The three lowest ⁵Pᵉ levels of Fe²²⁺, by Lehmann's method

Fe²²⁺ has four electrons around a clamped point nucleus of charge Z = 26. In the continuum, H = Σᵢ(pᵢ²/2 − 26/rᵢ) + Σᵢ<ⱼ 1/rᵢⱼ hartree. The sector ⁵Pᵉ has spin 2, L = 1 and even parity, with multiplets at E₁ ≤ E₂ ≤ …. Enclose E₁, E₂ and E₃.

Bounds and ranges are rounded outwards (lower ends down, upper ends up), with c and η rounded up. Gaps and the last table's ranges come from the printed numbers.

For a large nuclear charge Z, first-order perturbation theory gives:
order as Z → ∞ | configuration | energy | at Z = 26
1 | 1s2s2p² | −(7/8)Z² + 1.0691Z | −563.70
2 | 98.2% 1s2s2p3p, 1.3% 1s2p²3s and 0.5% 1s2p²3d | −(29/36)Z² + 0.8332Z | −522.89
3 | 97.9% 1s2p²3s, 1.1% 1s2s2p3p and 1.0% 1s2p²3d | −(29/36)Z² + 0.8765Z | −521.77
4 | 98.4% 1s2p²3d, 0.9% 1s2p²3s and 0.7% 1s2s2p3p | −(29/36)Z² + 0.9370Z | −520.19

Lehmann's method needs a proved count of the ⁵Pᵉ levels below some ρ. Bazley's inequality 1/r₁₂ ≥ P(P r₁₂ P)⁻¹P gives solvable Hamiltonians below H, where P projects on pairs from a set of hydrogenic and compact Slater-type orbitals. All omitted orbitals of each l are lowered to the first of them (marked ≥) and feel no repulsion, so the lowest state that uses one is infinitely degenerate, and caps every bound.
orbitals | states | cap (core + omitted orbitals) | E₁ ≥ | E₂ ≥ | E₃ ≥ | E₄ ≥
no repulsion | – | – | −591.5 | −544.556 | −544.556 | −544.556
1s–3s, 2p–3p, 3d | 36 | ⁴P° + ≥4p at −515.683 | −567.205 | −525.961 | −524.895 | −523.596
1s–3s, 2p–3p, 3d + 2 compact | 115 | ⁴P° + ≥4p at −514.618 | −565.426 | −524.433 | −523.446 | −522.444
1s–3s, 2p–3p, 3d + 5 compact | 496 | ⁴P° + ≥4p at −514.300 | −564.677 | −523.802 | −522.741 | −521.694
1s–3s, 2p–3p, 3d + 9 compact | 1992 | ⁴P° + ≥4p at −514.229 | −564.516 | −523.619 | −522.521 | −521.292
1s–3s, 2p–3p, 3d + 14 compact | 6351 | ⁴P° + ≥4p at −514.205 | −564.468 | −523.537 | −522.422 | −521.135
1s–3s, 2p–3p, 3d + 25 compact | 48249 | ⁴P° + ≥4p at −514.181 | −564.417 | −523.481 | −522.371 | −521.001

From above, 500 Gaussians exp(−Σ aᵢⱼ rᵢ·rⱼ) times one component of u × v, with u and v linear in the rᵢ, projected on ⁵Pᵉ, give E₁ ≤ −564.37176, E₂ ≤ −523.447 and E₃ ≤ −522.332. E₁ and E₂ are at least 40 apart; E₂ and E₃ are at least 1.0 apart; E₃ and E₄ are at least 1.3 apart. So exactly three levels lie below ρ = −521.001.

If (H − x)(H − ρ)/(H + c) is negative on a j-dimensional trial space, with H + c > 0, at least j levels lie between x and ρ. For normalized Ritz vectors ψᵢ with values Uᵢ, the inverse is needed only on Rᵢ = (H − Uᵢ)ψᵢ, and only from above (Goerisch). Split H into kinetic and potential energy, T + V. In this sector H ≥ −564.417, so a dilation gives 0.78T + V ≥ −564.417/0.78. Hence H + c ≥ 0.22(T + 40) for c = 733 ≥ 0.22 × 40 + 564.417/0.78. Heat kernels then give a matrix η ≥ ⟨Rᵢ,(T + 40)⁻¹Rⱼ⟩. As (ρ + c)/0.22 ≤ 964, level i loses about 964ηᵢᵢ/(ρ − Uᵢ) while that is well below the spacings. Otherwise a higher vector's loss can drag down the levels beneath it. The proved bounds solve the whole 3×3 problem, in ball arithmetic.
25 Gaussians (4.2 s):
  U₁ = −563.836, ‖R₁‖² = 51100, η₁₁ = 0.422, proved E₁ ≥ −691
  U₂ = −522.242, ‖R₂‖² = 53300, η₂₂ = 0.916, proved E₂ ≥ −685
  U₃ = −521.651, ‖R₃‖² = 48500, η₃₃ = 0.563, proved E₃ ≥ −572.9
70 Gaussians (17 s):
  U₁ = −564.334, ‖R₁‖² = 11500, η₁₁ = 0.0286, proved E₁ ≥ −564.984
  U₂ = −523.366, ‖R₂‖² = 13600, η₂₂ = 0.0549, proved E₂ ≥ −553.5
  U₃ = −522.260, ‖R₃‖² = 20700, η₃₃ = 0.0473, proved E₃ ≥ −543.2
200 Gaussians (100 s):
  U₁ = −564.3688, ‖R₁‖² = 6080, η₁₁ = 0.00298, proved E₁ ≥ −564.4351
  U₂ = −523.440, ‖R₂‖² = 6700, η₂₂ = 0.00660, proved E₂ ≥ −527.02
  U₃ = −522.323, ‖R₃‖² = 5940, η₃₃ = 0.00628, proved E₃ ≥ −525.80
500 Gaussians (750 s):
  U₁ = −564.37176, ‖R₁‖² = 2030, loss ≈ 964 × 3.70×10⁻⁴/43.4 = 0.0082, proved E₁ ≥ −564.37999
  U₂ = −523.447, ‖R₂‖² = 2030, loss ≈ 964 × 7.14×10⁻⁴/2.45 = 0.28, proved E₂ ≥ −523.735
  U₃ = −522.332, ‖R₃‖² = 2100, loss ≈ 964 × 9.32×10⁻⁴/1.33 = 0.68, proved E₃ ≥ −522.999

Lower bounds with 500 Gaussians, and gaps relative to binding energies of about 71.3, 30.4 and 29.3:
method | E₁ | E₂ | E₃
comparison Hamiltonian | −564.417 (0.063%) | −523.481 (0.11%) | −522.371 (0.13%)
Lehmann without the weight 1/(H + c) | −2099 (2200%) | −1354 (2700%) | −610.8 (302%)
one vector, ρ = the next comparison level | −564.38037 (0.012%) | −524.079 (2.1%) | −523.005 (2.3%)
one vector, ρ = the bound just proved for the level above | −564.38063 (0.012%) | −524.98 (5.0%) | −523.005 (2.3%)
all three vectors together | −564.37999 (0.012%) | −523.735 (0.95%) | −522.999 (2.3%)
For E₁, moving ρ from −523.481 to −521.001 by including the higher vectors hardly changes the gap.

A core with L = 0 and even parity can't couple with a free electron to Pᵉ. The ⁵Pᵉ continuum starts at the lowest ⁴P° level of Fe²³⁺, which a separate calculation puts in [−493.0353, −493.0348]. The best enclosures follow, with each binding energy also written as 264.5/ν². The last two columns are the trial states', and uncertified.
i | Eᵢ | Eᵢ − E₁ | binding | ν | ⟨Σrᵢ⟩ | repulsion
1 | [−564.37999, −564.37176] | 0 | [71.3364, 71.3452] | [1.92544, 1.92557] | 0.706 | 26.46
2 | [−523.481, −523.447] | [40.890, 40.933] | [30.411, 30.447] | [2.9474, 2.9492] | 1.02 | 20.55
3 | [−522.371, −522.332] | [42.000, 42.048] | [29.296, 29.337] | [3.0026, 3.0048] | 1.02 | 21.65